Bounding an observable with 2-RDM conditions: one C=C bond and one lone pair of acrylamide with its H6–C1–C2–C3 dihedral at 65°

Acrylamide (C₃H₅NO, SMILES C=CC(N)=O, with its heavy atoms numbered from the left), turned about its C1–C2 bond so that the dihedral H6–C1–C2–C3 is 65° (from 0°). Bond lengths in Å: C1–C2 1.32. We keep 6 electrons in 5 localized RHF/6-31G orbitals, and freeze the other 32. Filled in the mean field: 1 = σ(C1–C2), 2 = p(N), 3 = π(C1–C2). Empty: 4 = π*(C1–C2), 5 = σ*(C1–C2).

H = Σ h_pq E_pq + ½ Σ (pq|rs)(E_pq E_rs − δ_qr E_ps), where E_pq = a_p†a_q + b_p†b_q, and a and b annihilate up and down electrons. Our bounds are for this finite model, defined by these rounded integrals, with h_pq = h_qp, (pq|rs) = (qp|rs) = (rs|pq) and all others zero. Repulsion integrals under 2 were replaced by their mean field. All energies are in millihartree.
h11 = −2981, h22 = −1808, h33 = −2160, h44 = −1941, h55 = −1659, h12 = −1, h13 = −7, h15 = 74, h23 = −15, h24 = 12, h34 = 91, h45 = −7
(11|11) = 763, (11|22) = 181, (11|33) = 499, (11|44) = 523, (11|55) = 683, (22|22) = 599, (22|33) = 194, (22|44) = 182, (22|55) = 186, (33|33) = 435, (33|44) = 451, (33|55) = 484, (44|44) = 502, (44|55) = 526, (55|55) = 666
(13|13) = 56, (14|14) = 28, (15|15) = 145, (23|23) = 3, (24|24) = 3, (34|34) = 131, (35|35) = 26, (45|45) = 41
(11|15) = −2, (11|23) = −17, (11|24) = −14, (22|13) = 3, (22|15) = −21, (22|23) = 11, (22|24) = 29, (22|34) = −33, (22|45) = 2, (33|15) = −18, (33|23) = −9, (33|24) = −10, (33|34) = −23, (44|15) = 15, (44|23) = −14, (44|24) = −15, (44|34) = 19, (55|15) = −6, (55|23) = −15, (55|24) = −14, (55|34) = −3
(12|13) = −4, (12|45) = −3, (13|14) = 3, (13|35) = −4, (13|45) = 43, (14|25) = −2, (14|35) = 26, (14|45) = 6, (15|23) = −5, (15|24) = −8, (15|34) = 104, (23|34) = −8, (24|34) = −10, (25|35) = −2

We want two-sided bounds on A = E51, the one-electron density matrix element between σ(C1–C2) and σ*(C1–C2), in the lowest singlet. Which conditions matter for it? The variational 2-RDM (two-electron reduced density matrix) lower bound, or bootstrap, is a semidefinite program. Its unknowns are the one- and two-body moments (expectation values), and it minimizes ⟨H⟩ under conditions that the true state meets. The moments that it finds, the minimizer, need not be those of any state. They can be taken real, and averaged over spin rotations. We start with the sum rules ⟨N⟩ = 6, ⟨E_pq N⟩ = 6⟨E_pq⟩ and ⟨S²⟩ = 0, and with ⟨O†O⟩ ≥ 0 for every O that removes two electrons (the P condition), adds two (Q) or moves one (G). To bound A, we minimize ⟨A⟩ or ⟨−A⟩ instead, with the ceiling ⟨H⟩ ≤ −8773.23, which is just above the energy of CI in the configurations 22200, 22020, 12111, 02202, 22110, 21120, 02022, 02220, 22002, 11211, 12021 and 21210. We build several such CI states with the help of the exact eigenvector, and pick one with a small error. At each step we try further conditions, going on to larger ones, up to a limit, if none gains much. We shortlist them by their results, and from that list keep the cheapest that narrows the range at least two thirds as much as the best. Tables also give the gain in the energy bound.

For orbital 1, say, α1 = a1†a1, β1 = b1†b1, α1′ = 1 − α1, n1 = E11, m1 = 2 − n1, S1 is its spin, and z1, s1 and d1 project on zero, single and double occupation. A configuration lists the number of electrons in each orbital. We compare with a trial state, here the lowest singlet eigenvector, at −8773.296. Its main configurations, with their weights rounded down, are 22200 95.1%, 22020 3.5%, 12111 0.76%, 02202 0.25%, 22110 0.10%, 21120 0.09%. Numbers are computed in floating point unless they are called proved. Proved bounds are rounded outwards. Unproved energies and gains can be off by 1 in their last digit, as we round them so that they add up. Working uses the printed numbers, an expectation value given without working uses the unrounded moments, and a 0 may be a small number rounded.

The trial state has ⟨A⟩ = −0.0082. Adding λA to H, made Hermitian, would change its energy by λ⟨A⟩ − ½χλ² to second order, with χ = 0.693 per hartree. So actual states with a small extra energy g can shift ⟨A⟩ by about √(2χg). P, Q and G bound the energy by −8774.409, which is g = 1.179 below the ceiling, and that suggests a range of ±0.0404. Diagonalizing H + λA for all λ shows that actual singlet states within that g shift it by −0.0404 and +0.0404 at most.

Step 1. The range is −0.0486 to 0.0322, a width of 0.0808. We always look at the end that is further from the trial state's value. Here that is the upper end, the minimizer of ⟨−A⟩. We show a few of the moments, rounded, in units of 10⁻⁴. We mostly pick ones that differ a lot from the trial state's, or that A or a test below depends on.
moment | meaning | trial state | minimizer
d4 | π*(C1–C2) doubly occupied | 366 | 390
z3 | π(C1–C2) empty | 357 | 380
m3n4 | holes in π(C1–C2) times electrons in π*(C1–C2) | 1525 | 1597
S3·S4 | spin correlation of π(C1–C2) and π*(C1–C2) | −48 | −29
E51 | an electron from σ(C1–C2) to σ*(C1–C2) | −82 | 322
E51² | a pair from σ(C1–C2) to σ*(C1–C2) | −1051 | −1140
E51n5 | an electron from σ(C1–C2) to σ*(C1–C2), times electrons in σ*(C1–C2) | 5 | −17
Against the trial state, the minimizer changes the terms of H that move no electrons by +1.87. Among the others, it saves most on moving a pair from σ(C1–C2) to σ*(C1–C2) (−1.30), then a pair from π(C1–C2) to π*(C1–C2) (−0.99), then two electrons from σ(C1–C2) and π(C1–C2) to π*(C1–C2) and σ*(C1–C2) (−0.44).

In the first two steps we search separately for broken equations ⟨[H, E_pq]⟩ = 0, and may reserve a numbered test for one of them, even if other kinds of test promise more. To find the other numbered tests, we scan thousands of simple inequalities at the minimizer, and pick a few that it breaks, favouring short ones with a large estimated gain.

(1) An eigenstate's energy doesn't change to first order when σ*(C1–C2) is rotated into σ(C1–C2), so ⟨[H, E15]⟩ = 0. We write out the commutator's largest terms, with the moments as plain numbers, and add the others last.
⟨[H, E15]⟩ = ⟨−1542 E51 − 347 E43 + 4 − 32 m3 − 24 n4 + 307 E51n5 + 3 E51E43 + …⟩ = −1542(0.0322) − 347(0.0163) + 4 − 32(0.0827) − 24(0.0838) + 307(−0.0017) + 3(−0.1528) + (−0.48) ≈ −57.43, which is impossible.

(2) The spin of σ(C1–C2) can couple to π*(C1–C2) only while that holds one electron, and S1·S4 is −¾ in a singlet and ¼ in a triplet. So S1·S4 ≤ ¼ s4.
⟨¼ s4 − S1·S4⟩ = ¼(58) − 24 = −9.5, which is impossible. The trial state gives 2.7.

Erdahl's T1 condition is ⟨O†O + OO†⟩ ≥ 0 for any sum O of products of three annihilators. The three-body terms cancel.
(3) This tests the spins and occupations of π(C1–C2), π*(C1–C2) and σ*(C1–C2) with the T1 operators u = a3a4b5 and v = b3a4a5, writing (u,v) for ⟨u†v + vu†⟩.
(u,u) = ⟨α3α4β5 + α3′α4′β5′⟩ = ⟨½ m3 − ¼ m3n4 − ¼ m3n5 + ¼ n4n5 + ⅓ S3·S4 − ⅓ S3·S5 − ⅓ S4·S5⟩ = ½(827) − ¼(1597) − ¼(99) + ¼(101) + ⅓(−29) − ⅓(24) − ⅓(−38) = 9.75
(v,v) = ⟨β3α4α5 + β3′α4′α5′⟩ = ⟨½ m3 − ¼ m3n4 − ¼ m3n5 + ¼ n4n5 − ⅓ S3·S4 − ⅓ S3·S5 + ⅓ S4·S5⟩ = ½(827) − ¼(1597) − ¼(99) + ¼(101) − ⅓(−29) − ⅓(24) + ⅓(−38) = 3.75
(u,v) = ⟨−a3†b5†b3a5⟩ = ⟨⅔ S3·S5⟩ = ⅔(24) = 16
For O = u − v, (O,O) = 9.75 + 3.75 − 2(16) = −18.5, which is impossible. The trial state gives 5.7.

T2 is like T1, but for products of a creator followed by two annihilators. Braces limit O to some orbitals. Three sets in braces give the orbitals for each of O's three factors. Doublet or quartet limits O to that spin. We can ask that a few orbitals have a positive reduced density matrix, with only the electron numbers and spins that the other orbitals can complete. Its higher moments are new unknowns, shared with any other condition on those orbitals. The Brillouin conditions are ⟨[H, E_pq]⟩ = 0, which holds in any eigenstate.
A condition's cost is its number of Lagrange multipliers: one for an equation or inequality, and r(r + 1)/2 for each spin block with r rows, which makes 1000 for P, Q and G.
To search for good orbitals for a type of condition, we estimate the gains of many choices for the end that we look at, solve with up to three of the most promising, and list the best for that end. Other candidates may just take the orbitals of a numbered test. In all we solve with 12 conditions, and list 9.
condition | cost | energy gain | least ⟨A⟩ | greatest ⟨A⟩ | width
(1) alone | 1 | 0.000 | −0.0215 | 0.0052 | 0.0267
T1 on {1,5} | 3 | 0.000 | −0.0486 | 0.0322 | 0.0808
T1 on {3}{4}{5} | 4 | 0.045 | −0.0484 | 0.0305 | 0.0789
Brillouin conditions | 10 | 0.000 | −0.0122 | −0.0048 | 0.0074
T1 on {5}{3,4}{3,4} | 11 | 0.136 | −0.0463 | 0.0297 | 0.0760
density matrix of {1,4} | 15 | 0.041 | −0.0483 | 0.0310 | 0.0793
(2) for every choice of orbitals | 20 | 0.059 | −0.0483 | 0.0304 | 0.0787
doublet T2 on {1,5}†{3,4}{3,4} | 36 | 0.223 | −0.0448 | 0.0280 | 0.0728
doublet T1 on {5}{4,5}{1,3,4} | 36 | 0.615 | −0.0364 | 0.0197 | 0.0561
The Brillouin conditions close 0% of the energy gap, but 91% of the range. We keep (1) alone.

Step 2. We look at the upper end, the minimizer of ⟨−A⟩.
moment | meaning | trial state | minimizer
n4 | electrons in π*(C1–C2) | 820 | 793
S3·S4 | spin correlation of π(C1–C2) and π*(C1–C2) | −48 | −30
E43 | an electron from π(C1–C2) to π*(C1–C2) | 355 | −229
E51 | an electron from σ(C1–C2) to σ*(C1–C2) | −82 | 52
E51² | a pair from σ(C1–C2) to σ*(C1–C2) | −1051 | −1140

(4) An eigenstate's energy doesn't change to first order when π(C1–C2) is rotated into π*(C1–C2), so ⟨[H, E43]⟩ = 0.
⟨[H, E43]⟩ = ⟨42 E43² + 549 E43 + 33 E51E43 − 21 m3n4 − 2 + 24 m3 + 347 E51 + …⟩ = 42(−0.3636) + 549(−0.0229) + 33(−0.1553) − 21(0.1508) − 2 + 24(0.0783) + 347(0.0052) + (−0.35) ≈ −34.8, which is impossible.

(5) The spin of π*(C1–C2) can't pair fully with π(C1–C2) and σ*(C1–C2) at once. They have spin j ≤ 1, and its product with a spin ½ is at least −(j + 1)/2. So S4·(S3 + S5) ≥ −s4.
⟨s4 + S3·S4 + S4·S5⟩ = 60 + (−30) + (−39) = −9, which is impossible. The trial state gives 3.

We solve with 15 conditions, and list 8.
condition | cost | energy gain | least ⟨A⟩ | greatest ⟨A⟩ | width
(4) alone | 1 | 0.000 | −0.0125 | −0.0044 | 0.0081
(5) alone | 1 | 0.032 | −0.0215 | 0.0048 | 0.0263
Brillouin conditions | 10 | 0.000 | −0.0122 | −0.0048 | 0.0074
T1 on {3}{4}{1,5} | 13 | 0.055 | −0.0214 | 0.0043 | 0.0257
density matrix of {1,4} | 15 | 0.041 | −0.0212 | 0.0048 | 0.0260
quartet T2 on {1,4}†{1,4}{3,4} | 21 | 0.079 | −0.0211 | 0.0047 | 0.0258
(5) for every choice of orbitals | 30 | 0.057 | −0.0211 | 0.0047 | 0.0258
quartet T2 on {1,4,5} | 45 | 0.223 | −0.0210 | 0.0024 | 0.0234
We keep (4) alone.

Step 3. We look at the lower end, the minimizer of ⟨A⟩.
moment | meaning | trial state | minimizer
m3 | holes in π(C1–C2) | 809 | 1050
n4 | electrons in π*(C1–C2) | 820 | 1066
S3·S5 | spin correlation of π(C1–C2) and σ*(C1–C2) | 19 | 27
E51 | an electron from σ(C1–C2) to σ*(C1–C2) | −82 | −125
E43² | a pair from π(C1–C2) to π*(C1–C2) | −3679 | −4243

(6) The spin of π(C1–C2) can couple to σ*(C1–C2) only while that holds one electron. So S3·S5 ≤ ¼ s5.
⟨¼ s5 − S3·S5⟩ = ¼(68) − 27 = −10, which is impossible. The trial state gives 0.3.

We solve with 11 conditions, and list 6.
condition | cost | energy gain | least ⟨A⟩ | greatest ⟨A⟩ | width
(6) alone | 1 | 0.044 | −0.0122 | −0.0045 | 0.0077
Brillouin conditions | 10 | 0.000 | −0.0122 | −0.0048 | 0.0074
T2 on {1}†{3,4}{3,4} | 11 | 0.116 | −0.0120 | −0.0048 | 0.0072
density matrix of {3,5} | 15 | 0.044 | −0.0122 | −0.0045 | 0.0077
T1 on {3,4,5} | 37 | 0.183 | −0.0118 | −0.0048 | 0.0070
density matrix of {1,4,5} | 91 | 0.377 | −0.0114 | −0.0053 | 0.0061
The Brillouin conditions close 0% of the energy gap, and 9% of the range. We keep the density matrix of {1,4,5}.

Step 4. We look at the lower end, the minimizer of ⟨A⟩.
moment | meaning | trial state | minimizer
m3 | holes in π(C1–C2) | 809 | 998
n4 | electrons in π*(C1–C2) | 820 | 1013
m1n5 | holes in σ(C1–C2) times electrons in σ*(C1–C2) | 190 | 213
E51 | an electron from σ(C1–C2) to σ*(C1–C2) | −82 | −114
E43² | a pair from π(C1–C2) to π*(C1–C2) | −3679 | −4130

(7) This tests the amplitude for moving two electrons from π(C1–C2) and π*(C1–C2) to σ(C1–C2) and σ*(C1–C2) with the T2 operators u = b4†a1a5 and v = b5†a3a5.
(u,u) = ⟨α1β4′α5 + α1′β4α5′⟩ = ⟨½ n5 + ¼ m1n4 − ¼ m1n5 − ¼ n4n5 + ⅓ S1·S4 + ⅓ S1·S5 + ⅓ S4·S5⟩ = ½(145) + ¼(100) − ¼(213) − ¼(95) + ⅓(18) + ⅓(−39) + ⅓(−33) = 2.5
(v,v) = ⟨α3α5β5′ + α3′α5′β5⟩ = ⟨½ n5 − d5 + ⅔ S3·S5⟩ = ½(145) − 36 + ⅔(18) = 48.5
(u,v) = ⟨−a1†b5†b4a3⟩ = ⟨−⅓ E13E54 − ⅙ E53E14⟩ = −⅓(−41) − ⅙(−9) ≈ 15.2
For O = 4u − v, (O,O) = 16(2.5) + 48.5 − 8(15.2) ≈ −33, which is impossible. The trial state gives 0.8.

T2′ extends T2 by letting each of its two squares add its own single annihilators, on any of the same orbitals, to O. A triangle inequality says that the probabilities of an occupation pattern on three spin orbitals and of its opposite have a nonnegative sum.
We solve with 10 conditions, and list 7.
condition | cost | energy gain | least ⟨A⟩ | greatest ⟨A⟩ | width
(7) alone | 1 | 0.149 | −0.0112 | −0.0055 | 0.0057
Brillouin conditions | 10 | 0.000 | −0.0111 | −0.0057 | 0.0054
T1 on {3,4,5} | 37 | 0.049 | −0.0112 | −0.0054 | 0.0058
T2 on {4,5}†{5}{1,3} | 46 | 0.154 | −0.0111 | −0.0056 | 0.0055
T2′ on {1,3}†{1}{4,5} | 146 | 0.134 | −0.0112 | −0.0055 | 0.0057
quartet T2 on {1,4,5}†{1,3,5}{3,4,5} | 171 | 0.445 | −0.0105 | −0.0063 | 0.0042
all triangle inequalities | 240 | 0.000 | −0.0114 | −0.0053 | 0.0061
We keep quartet T2 on {1,4,5}†{1,3,5}{3,4,5}.

Step 5. We look at the lower end, the minimizer of ⟨A⟩. The unit is now 10⁻⁵.
moment | meaning | trial state | minimizer
m3 | holes in π(C1–C2) | 8090 | 9244
n4 | electrons in π*(C1–C2) | 8201 | 9426
m3n4 | holes in π(C1–C2) times electrons in π*(C1–C2) | 15254 | 17603
E51 | an electron from σ(C1–C2) to σ*(C1–C2) | −819 | −1054
E43² | a pair from π(C1–C2) to π*(C1–C2) | −36788 | −39628

(8) This tests the amplitude for moving two electrons from π(C1–C2) and π*(C1–C2) to σ(C1–C2) and σ*(C1–C2) with the T1 operators u = a1a5b5, v = b3a4a5 and w = a3b3a5.
(u,u) = ⟨α1α5β5 + α1′α5′β5′⟩ = ⟨½ m1 + d5 − ½ m1n5⟩ = 28
(v,v) = ⟨β3α4α5 + β3′α4′α5′⟩ = ⟨½ m3 − ¼ m3n4 − ¼ m3n5 + ¼ n4n5 − ⅓ S3·S4 − ⅓ S3·S5 + ⅓ S4·S5⟩ = 176
(w,w) = ⟨α3β3α5 + α3′β3′α5′⟩ = ⟨½ n5 + z3 − ½ m3n5⟩ = 4403
(u,v) = ⟨a1†b5†b3a4⟩ = ⟨⅙ E13E54 + ⅓ E53E14⟩ = −63
(u,w) = ⟨−a1†b5†b3a3⟩ = ⟨−½ E13E53⟩ = −7
(v,w) = ⟨a4†a3β3′ − a4†a3α5⟩ = ⟨½ E43m3 − ⅙ E43n5 + ⅙ E53E45⟩ = −493
For O = 18u + 9v + w, (O,O) = 324(28) + 81(176) + 4403 + 324(−63) + 36(−7) + 18(−493) = −1807, which is impossible. The trial state gives 330.

We solve with 16 conditions, and list 10.
condition | cost | energy gain | least ⟨A⟩ | greatest ⟨A⟩ | width
Brillouin conditions | 10 | 0.004 | −0.0101 | −0.0066 | 0.0035
(8) for every choice of orbitals | 120 | 0.001 | −0.0105 | −0.0063 | 0.0042
quartet T2 on {2,3,4}†{1,4,5}{3,4,5} | 171 | 0.032 | −0.0101 | −0.0064 | 0.0037
T1 on {1,5}{2,3,4}{2,3,4} | 192 | 0.043 | −0.0101 | −0.0065 | 0.0036
T1 on {1,3,4,5} | 220 | 0.038 | −0.0101 | −0.0065 | 0.0036
quartet T2 on {2,3,4}†{1,4}{2,3,4,5} | 231 | 0.036 | −0.0101 | −0.0065 | 0.0036
density matrix of {1,3,4,5} | 475 | 0.212 | −0.0094 | −0.0070 | 0.0024
T2′ on {1,3,4} | 606 | 0.002 | −0.0104 | −0.0063 | 0.0041
all of T1 | 875 | 0.079 | −0.0100 | −0.0066 | 0.0034
T2 on {1,3,4,5}†{3,4}{1,3,4,5} | 1386 | 0.075 | −0.0100 | −0.0065 | 0.0035
We keep the density matrix of {1,3,4,5}.

For comparison, we add whole conditions to P, Q and G in place of ours.
condition | cost | energy gap | width | width with the Brillouin conditions too
all of T1 | 875 | 0.214 | 0.0394 | 0.0030
all of T2′ | 10455 | 0.002 | 0.0195 | 0.0014

For the conditions that we kept, the Lagrange multipliers write A and −A as constants plus terms with nonnegative expectation values (sum-of-squares certificates, too long to print). Rounding them and the trial state, checking in exact arithmetic and rounding the result outwards proves −0.0094 ≤ ⟨A⟩ ≤ −0.0070.